Two-electron density-matrix bounds for HPSH with its H1–P–S–H2 dihedral at 120°, (7e, 7o)

The model geometry is planar Cs, with these bond lengths in Å: P–S 2.10; P–H1 1.43; S–H2 1.35. Angles: H1–P–S 91°, H2–S–P 95°. Dihedral: H1–P–S–H2 180°. From there the two halves turn rigidly about P–S, until the dihedral H1–P–S–H2 is 120°. H is the Coulomb Hamiltonian of 7 electrons in the 7 natural orbitals of a doublet CASSCF/cc-pVDZ solution, with 13 inner orbitals kept full. This finite model is defined by its integrals in double precision, and its lower bounds say nothing about the continuum.

Orbitals (main atomic weights):
1: σ(P–S); S 3p 55%, P 3p 29%
2: σ(P–H1, S–H2); P 3p 31%, H1 1s 26%, S 3p 23%
3: σ(P–S, P–H, S–H); S 3p 34%, P 3p 28%, H1 1s 20%
4: P 3p
5: σ*(P–H1); H1 1s 37%, P 3p 29%, H2 1s 14%
6: σ*(P–S, S–H2); S 3p 40%, P 3p 25%, H2 1s 19%
7: σ*(P–S, S–H2); P 3p 35%, S 3p 24%, H2 1s 18%

The determinant Φ with occupations |2221000⟩ and unpaired spins up lies at −739.4130 hartree. E is H's lowest doublet eigenvalue, in millihartree (mEh) from there, and −E will be called the correlation energy. How closely does each positivity condition bound E, and what does it forbid?

Energy bounds are rounded outwards (lower ones down, upper ones up). The gaps and percentages that follow come from the printed numbers, and are rounded down where marked ≥.

⟨H⟩ is linear in the one- and two-electron density matrices (the moments), so its minimum under conditions that every state obeys is a lower bound, here certified in interval arithmetic. The minimizing moments are called the optimum. With annihilators a, occupations n = a†a and their total N, ⟨B†B⟩ ≥ 0 for any linear combination B of monomials aa (D), a†a† (Q) or a†a (G). For aaa (T1) or a†aa (T2), the three-electron terms cancel in ⟨B†B + BB†⟩ ≥ 0. With S_z = S = 1/2, the sum rules are ⟨X(N↑ − 4)⟩ = ⟨X(N↓ − 3)⟩ = ⟨XS₊⟩ = 0 for X = 1 or a†a. They fix 6 ↑↑, 12 ↑↓ and 3 ↓↓ electron pairs, and 3, 12 and 6 hole pairs. The 1,743 distinct moments fill blocks of these sizes.
operators | size
D, Q, ΔS_z = 0 | 49
D, Q, ΔS_z = ±1 | 21
G, ΔS_z = 0 | 98
G, ΔS_z = ±1 | 49
T1, ΔS_z = ±1/2 | 147
T1, ΔS_z = ±3/2 | 35
T2, ΔS_z = ±1/2 | 490
T2, ΔS_z = ±3/2 | 147

H couples Φ by V = 81 mEh to a function with occupations |1211011⟩ that lies Δ = 1347 above it, so those two alone reach about Δ/2 − √(V² + Δ²/4) = −4.9. Full CI (784 doublet functions) gives a state Ψ with the leading weights |2221000⟩ 0.962, |1211011⟩ 0.0049, |2111101⟩ 0.0030, |2021200⟩ 0.0028, |2111110⟩ 0.0027, |0221002⟩ 0.0024 and occupations 1.978, 1.977, 1.972, 1.000, 0.025, 0.024, 0.023. Ψ proves E ≤ −46.8388 and is numerically exact, so a lower bound's gap to that is its own slack. Among cheaper upper bounds, CISD (169 functions) gives −45.66, CISDT (465 functions) gives −45.84 and CISDTQ (705 functions) gives −46.8305, with excitations counted by orbital occupations.

In the ladder, Pauli caps each spin orbital at one electron. An eigenvalue is the least value of a condition's mean square over B with coefficients of norm 1, and the last column has those below −10⁻⁵ of the next two conditions, at each optimum.
conditions | E ≥ | gap | gap over −E | seconds | eigenvalues
D | −2692 | 2645.1612 | 5647% | 1.7 | Q −2.5, G −8.9
D+Pauli | −1629 | 1582.1612 | 3378% | 1.6 | Q −1.0, G −4.2
DQ | −123.1 | 76.2612 | 163% | 1.4 | G −0.47, T1 −0.15
DG | −50.78 | 3.9412 | 8.4% | 2.4 | Q −0.015, T1 −0.015
DQG | −49.73 | 2.8912 | 6.2% | 2.6 | T1 −0.0029, T2 −0.0058
DQG+T1 | −47.196 | 0.3572 | 0.76% | 4.1 | T2 −0.0011
DQG+T2 | −46.8641 | 0.0253 | 0.054% | 27 | –
DQG+T1+T2 | −46.8641 | 0.0253 | 0.054% | 30 | –

D alone lets orbital 2 [σ(P–H1, S–H2)] hold 3.35 electrons, and Pauli closes 40% of the D gap.

The D+Pauli optimum violates Q, for example on orbitals 1 [σ(P–S)] and 4 [P 3p]. For B = a†₁↑a†₄↑, B†B = (1−n₁↑)(1−n₄↑) = 1 − n₁↑ − n₄↑ + n₁↑n₄↑ has the rounded mean 0.000 in Ψ, but −0.558 in that optimum. In all, Q closes 95% of the D+Pauli gap. Imposing this inequality alone gives E ≥ −1626, or 0.2% of the gain from Q. All of Q on these 2 orbitals gives E ≥ −1623, or 0.4% of that gain.

The DQ optimum violates G, for example on orbitals 1 [σ(P–S)], 2 [σ(P–H1, S–H2)] and 3 [σ(P–S, P–H, S–H)]. Take B₁ = a†₂↑a₁↓ and B₂ = a†₃↑a₁↓.
rounded mean of | Ψ | DQ
B₁†B₁ = n₁↓(1−n₂↑) = n₁↓ − n₁↓n₂↑ | 0.009 | 0.008
B₂†B₂ = n₁↓(1−n₃↑) = n₁↓ − n₁↓n₃↑ | 0.010 | 0.002
B₁†B₂ = −n₁↓a†₃↑a₂↑ | −0.001 | 0.036
In the last column the cross term's size exceeds the Cauchy–Schwarz limit √(0.008×0.002) = 0.004. For B = B₁ − B₂, ⟨B†B⟩ = 0.008 + 0.002 − 2×0.036 = −0.062, against 0.021 in Ψ. In all, G closes 96% of the DQ gap. Imposing this 2×2 block alone gains next to nothing. All of G on these 3 orbitals gives E ≥ −121.1, or 2.7% of the gain from G.

The DG optimum violates Q, for example on orbitals 3 [σ(P–S, P–H, S–H)], 5 [σ*(P–H1)] and 6 [σ*(P–S, S–H2)]. Take B₁ = a†₅↑a†₅↓, B₂ = a†₆↑a†₆↓ and B₃ = a†₃↑a†₃↓.
rounded mean of | Ψ | DG
B₁†B₁ = (1−n₅↑)(1−n₅↓) = 1 − n₅↑ − n₅↓ + n₅↑n₅↓ | 0.9822 | 0.9825
B₂†B₂ = (1−n₆↑)(1−n₆↓) = 1 − n₆↑ − n₆↓ + n₆↑n₆↓ | 0.9811 | 0.9822
B₃†B₃ = (1−n₃↑)(1−n₃↓) = 1 − n₃↑ − n₃↓ + n₃↑n₃↓ | 0.0059 | 0.0036
B₁†B₂ = a₅↓a₅↑a†₆↑a†₆↓ = a†₆↑a†₆↓a₅↓a₅↑ | 0.0027 | 0.0048
B₁†B₃ = a₅↓a₅↑a†₃↑a†₃↓ = a†₃↑a†₃↓a₅↓a₅↑ | −0.0456 | −0.0547
B₂†B₃ = a₆↓a₆↑a†₃↑a†₃↓ = a†₃↑a†₃↓a₆↓a₆↑ | −0.0452 | −0.0571
For B = B₁ + B₂ + 13B₃, the last column gives ⟨B†B⟩ = 0.9825 + 0.9822 + 169×0.0036 + 2×0.0048 − 26×0.0547 − 26×0.0571 = −0.3241, against 0.6050 in Ψ. In all, Q closes 27% of the DG gap. Imposing this 3×3 block alone gains next to nothing. All of Q on these 3 orbitals gains next to nothing.

The DQG optimum violates T1, for example on orbitals 4 [P 3p], 5 [σ*(P–H1)] and 7 [σ*(P–S, S–H2)]. Take B₁ = a₇↓a₄↓a₄↑ and B₂ = a₅↓a₄↓a₄↑ (braces are anticommutators).
rounded mean of | Ψ | DQG
{B₁†, B₁} = n₄↑n₄↓n₇↓ + (1−n₄↑)(1−n₄↓)(1−n₇↓) = 1 − n₄↑ − n₄↓ − n₇↓ + n₄↑n₄↓ + n₄↑n₇↓ + n₄↓n₇↓ | 0.00047 | 0.00002
{B₂†, B₂} = n₄↑n₄↓n₅↓ + (1−n₄↑)(1−n₄↓)(1−n₅↓) | 0.00041 | 0.00002
{B₁†, B₂} = [n₄↑n₄↓ − (1−n₄↑)(1−n₄↓)]a†₇↓a₅↓ = −(1 − n₄↑ − n₄↓)a†₇↓a₅↓ | −0.00014 | 0.00041
In the last column the cross term's size exceeds the Cauchy–Schwarz limit √(0.00002×0.00002) = 0.00002. For B = B₁ − B₂, ⟨B†B + BB†⟩ = 0.00002 + 0.00002 − 2×0.00041 = −0.00078, against 0.00116 in Ψ. In all, T1 closes 88% of the DQG gap. Imposing this 2×2 block alone gains next to nothing. All of T1 on these 3 orbitals gains next to nothing.

The DQG optimum violates T2, for example on orbitals 1 [σ(P–S)], 2 [σ(P–H1, S–H2)], 3 [σ(P–S, P–H, S–H)], 5 [σ*(P–H1)] and 6, 7 [σ*(P–S, S–H2)]. Take B₁ = a†₇↑a₆↓a₁↓, B₂ = a†₇↑a₇↓a₂↓, B₃ = a†₇↑a₅↓a₂↓ and B₄ = a†₇↑a₇↓a₃↓.
rounded mean of | Ψ | DQG
{B₁†, B₁} = n₁↓n₆↓(1−n₇↑) + (1−n₁↓)(1−n₆↓)n₇↑ = n₇↑ + n₁↓n₆↓ − n₁↓n₇↑ − n₆↓n₇↑ | 0.00943 | 0.00998
{B₂†, B₂} = n₂↓(1−n₇↑)n₇↓ + (1−n₂↓)n₇↑(1−n₇↓) | 0.00649 | 0.00586
{B₃†, B₃} = n₂↓n₅↓(1−n₇↑) + (1−n₂↓)(1−n₅↓)n₇↑ | 0.00642 | 0.00585
{B₄†, B₄} = n₃↓(1−n₇↑)n₇↓ + (1−n₃↓)n₇↑(1−n₇↓) | 0.00668 | 0.00520
{B₁†, B₂} = [(1−n₇↑) + n₇↑]a†₁↓a†₆↓a₇↓a₂↓ = a†₁↓a†₆↓a₇↓a₂↓ | −0.00305 | −0.00333
{B₁†, B₃} = [(1−n₇↑) + n₇↑]a†₁↓a†₆↓a₅↓a₂↓ = a†₁↓a†₆↓a₅↓a₂↓ | −0.00202 | −0.00142
{B₁†, B₄} = [(1−n₇↑) + n₇↑]a†₁↓a†₆↓a₇↓a₃↓ = a†₁↓a†₆↓a₇↓a₃↓ | −0.00471 | −0.00481
{B₂†, B₃} = [n₂↓(1−n₇↑) − (1−n₂↓)n₇↑]a†₇↓a₅↓ = (n₂↓ − n₇↑)a†₇↓a₅↓ | −0.00038 | −0.00185
{B₂†, B₄} = [(1−n₇↑)n₇↓ − n₇↑(1−n₇↓)]a†₂↓a₃↓ = −(n₇↑ − n₇↓)a†₂↓a₃↓ | 0.00040 | −0.00013
{B₃†, B₄} = [(1−n₇↑) + n₇↑]a†₂↓a†₅↓a₇↓a₃↓ = a†₂↓a†₅↓a₇↓a₃↓ | −0.00279 | −0.00235
For B = 2B₁ + 2B₂ + 2B₃ + 3B₄, the last column gives ⟨B†B + BB†⟩ = 4×0.00998 + 4×0.00586 + 4×0.00585 + 9×0.00520 − 8×0.00333 − 8×0.00142 − 12×0.00481 − 8×0.00185 − 12×0.00013 − 12×0.00235 = −0.00672, against 0.02068 in Ψ. In all, T2 closes 99.1% of the DQG gap. Imposing this 4×4 block alone gains next to nothing. All of T2 on these 6 orbitals gives E ≥ −47.912, or 63% of the gain from T2.

T2 closes 93% of the DQG+T1 gap. Its eigenvalue −0.0011 at that optimum belongs to B = 0.32 n₅↑a₂↑ − 0.30 a†₂↓a₃↓a₃↑ + 0.27 n₅↓a₂↑ + 0.19 a†₅↑a₆↑a₃↑ + 0.17 a†₅↑a₇↑a₃↑ + …

The optima's moments, here and above, are uncertified. In this selection, n with no arrow counts both spins, and S is an orbital's spin.
rounded mean of | Ψ | DQG+T1+T2 | DQG+T1 | DQG | DQ
n₁ | 1.978 | 1.978 | 1.978 | 1.975 | 1.833
n₂ | 1.977 | 1.977 | 1.977 | 1.975 | 1.832
n₃ | 1.972 | 1.972 | 1.971 | 1.971 | 1.818
n₄ | 1.000 | 1.000 | 1.001 | 1.000 | 1.000
n₅ | 0.025 | 0.025 | 0.026 | 0.027 | 0.162
n₆ | 0.024 | 0.024 | 0.025 | 0.027 | 0.182
n₇ | 0.023 | 0.023 | 0.023 | 0.025 | 0.173
a†₅↑a†₅↓a₂↓a₂↑ | −0.053 | −0.053 | −0.054 | −0.054 | −0.066
a†₇↑a†₇↓a₁↓a₁↑ | −0.050 | −0.050 | −0.050 | −0.058 | −0.117
a†₅↑a†₅↓a₃↓a₃↑ | −0.046 | −0.046 | −0.046 | −0.051 | −0.106
S₂·S₃ | −0.006 | −0.006 | −0.005 | −0.006 | 0.000
S₆·S₇ | −0.005 | −0.005 | −0.006 | −0.004 | −0.007

So −46.8641 ≤ E ≤ −46.8388. CISD provably holds at least 45.66/49.73 ≥ 91.8% of the correlation energy by DQG, and 45.66/46.8641 ≥ 97.4% by DQG+T1+T2.